Making a bootstrap see the offset charge of a circuit of four Josephson junctions on three islands

Superconducting islands 1, 2 and 3 and the ground, 0, are joined by the junctions 1–0, 1–2 (two pairs at a time, flux phase π), 2–0 (area 0.75) and 2–3. A junction of the default area, 1, has capacitance C and Josephson energy 1, in units of e²/2C. A further capacitance 2C joins each of 1–0, 2–0 and 3–0. H = 4(n − g)ᵀc⁻¹(n − g) + V, where c is the capacitance matrix in units of C, nⱼ = −i ∂/∂φⱼ counts Cooper pairs, with no cut-off, the offset charges are g = (0.5, 0.25, 0.75), and
  V = −cos φ₁ − 0.75 cos φ₂ − cos(φ₂ − φ₃) + cos(2φ₁ − 2φ₂).
Bound the ground energy E₀.

Bounds, including those on the charging energy, ε and the shift, are rounded outwards (lower ones down, upper ones up). Gaps and percentages come from the printed numbers.

Here c = [4, −1, 0; −1, 4.75, −1; 0, −1, 3], so the charging energy at g = 0 is 1.06n₁² + 0.48n₁n₂ + 0.16n₁n₃ + 0.96n₂² + 0.64n₂n₃ + 1.44n₃². With the offsets it is 1.06n₁² + 0.48n₁n₂ + 0.16n₁n₃ + 0.96n₂² + 0.64n₂n₃ + 1.44n₃² − 1.3n₁ − 1.2n₂ − 2.4n₃ + 1.375. With uⱼ = exp(iφⱼ), n − g has the same commutators as n, so squares alone can't prove more than the ground energy at g = 0. But charges are integers, which makes each of these products P nonnegative:
  n₁(n₁ − 1), n₂(n₂ − 1), n₃(n₃ − 1), (n₁ + n₂)(n₁ + n₂ − 1), (n₁ + n₃ − 1)(n₁ + n₃ − 2), (n₂ + n₃ − 1)(n₂ + n₃ − 2), (n₁ − n₃)(n₁ − n₃ + 1), (n₁ − n₂)(n₁ − n₂ − 1), (n₂ − n₃)(n₂ − n₃ + 1), (n₁ + n₂ + n₃ − 1)(n₁ + n₂ + n₃ − 2)

Subtracting
  0.2n₃(n₃ − 1)
leaves the charging energy 1.06n₁² + 0.48n₁n₂ + 0.16n₁n₃ + 0.96n₂² + 0.64n₂n₃ + 1.24n₃² − 1.3n₁ − 1.2n₂ − 2.2n₃ + 1.375, which is at least 0.0352 for all real n. Its offset can only raise the energy, so E₀ ≥ 0.0352 + min ε, where ε is the local energy of any exp F under 1.06n₁² + 0.48n₁n₂ + 0.16n₁n₃ + 0.96n₂² + 0.64n₂n₃ + 1.24n₃² + V. Take
  F = 0.38 cos φ₁ + 0.23 cos φ₂ + 0.38 cos(φ₂ − φ₃) − 0.14 cos(2φ₁ − 2φ₂)
  ∂₁F = −0.38 sin φ₁ + 0.28 sin(2φ₁ − 2φ₂)
  ∂₂F = −0.23 sin φ₂ − 0.38 sin(φ₂ − φ₃) − 0.28 sin(2φ₁ − 2φ₂)
  ∂₃F = 0.38 sin(φ₂ − φ₃)
  ε = −0.274924 − 0.5972 cos φ₁ − 0.5292 cos φ₂ − 0.055936 cos φ₃ + 0.076532 cos 2φ₁ + 0.020976 cos(φ₁ + φ₂) − 0.020976 cos(φ₁ − φ₂) + 0.025392 cos 2φ₂ − 0.4072 cos(φ₂ − φ₃) + 0.046368 cos(2φ₁ − φ₂) + 0.023104 cos(φ₁ + φ₂ − φ₃) − 0.023104 cos(φ₁ − φ₂ + φ₃) + 0.087248 cos(φ₁ − 2φ₂) + 0.055936 cos(2φ₂ − φ₃) + 0.051072 cos(2φ₁ − φ₂ − φ₃) + 0.1376 cos(2φ₁ − 2φ₂) + 0.112632 cos(2φ₂ − 2φ₃) − 0.087248 cos(3φ₁ − 2φ₂) − 0.046368 cos(2φ₁ − 3φ₂) − 0.051072 cos(2φ₁ − 3φ₂ + φ₃) + 0.060368 cos(4φ₁ − 4φ₂)
A sum of squares proves ε ≥ −1.56, so E₀ ≥ −1.5248. On the charge states (0, 0, 1), (0, 1, 0), (0, 1, 1), (1, 0, 1), (1, 1, 0), (1, 1, 1),
  H = [0.415, −0.5, −0.375, −0.5, 0, 0; −0.5, 1.135, 0, 0, −0.5, 0; −0.375, 0, 0.815, 0, 0, −0.5; −0.5, 0, 0, 0.335, −0.5, −0.375; 0, −0.5, 0, −0.5, 1.375, 0; 0, 0, −0.5, −0.375, 0, 1.215],
and the vector (0.98, 0.42, 0.42, 1, 0.38, 0.35) gives E₀ ≤ −0.47.

Level L imposes ⟨O†O⟩ ≥ 0 on products of up to L of V's exponentials, or up to L − 1 and one charge, and ⟨O†PO⟩ ≥ 0 on products of up to L − 1. The duals are checked exactly. The gap is the distance to the best upper bound, relative to the shift E₀(g) − E₀(0) ≈ 0.0819.

L | free moments | lower bound without P | with P | gap | seconds
1 | 41 | −1.501 | −1.492 | 7.8 | 0.06
2 | 437 | −0.96685 | −0.89178 | 0.50 | 17

A trial state with all |nⱼ| ≤ 9 gives E₀ ≤ −0.851. At g = 0, the last bound without P and a similar trial state put E₀(0) in [−0.96685, −0.93361], so the shift lies in [0.0418, 0.1159]. At level 2 the heaviest term with P is about 0.52 O†PO, with P = n₃(n₃ − 1) and O ≈ 1 − 0.1u₂ + 0.1u₂⁻¹ + 0.1u₁⁻¹ − 0.1u₂u₃⁻¹ − 0.2u₂⁻¹u₃, rounded to tenths and without any smaller terms.

kept at level 2 (selected cases) | lower bound | part of the full gain
no P | −0.96685 | 0%
only ⟨P⟩ ≥ 0 | −0.96202 | 6.4%
only single islands' P | −0.89178 | 100%
only P = n₁(n₁ − 1) | −0.93064 | 48.2%
only P = n₂(n₂ − 1) | −0.96066 | 8.2%
only P = n₃(n₃ − 1) | −0.92845 | 51.2%
only P = (n₁ + n₂)(n₁ + n₂ − 1) | −0.96678 | 0.09%
only P = (n₁ + n₃ − 1)(n₁ + n₃ − 2) | −0.96567 | 1.6%
only P = (n₂ + n₃ − 1)(n₂ + n₃ − 2) | −0.96685 | 0%
only P = (n₁ + n₂ + n₃ − 1)(n₁ + n₂ + n₃ − 2) | −0.96256 | 5.7%
everything | −0.89178 | 100%

The last optimum without P has ⟨n⟩ = g, and its least ⟨P⟩ is ⟨n₃(n₃ − 1)⟩ = −0.048, which no integer charge allows.

As the first offset varies, with the products P shifted to follow it:

g₁ | E₀, from level 2 and a trial state
0 | [−0.928, −0.887]
0.2 | [−0.921, −0.875]
0.4 | [−0.896, −0.855]
0.6 | [−0.897, −0.856]
0.8 | [−0.922, −0.876]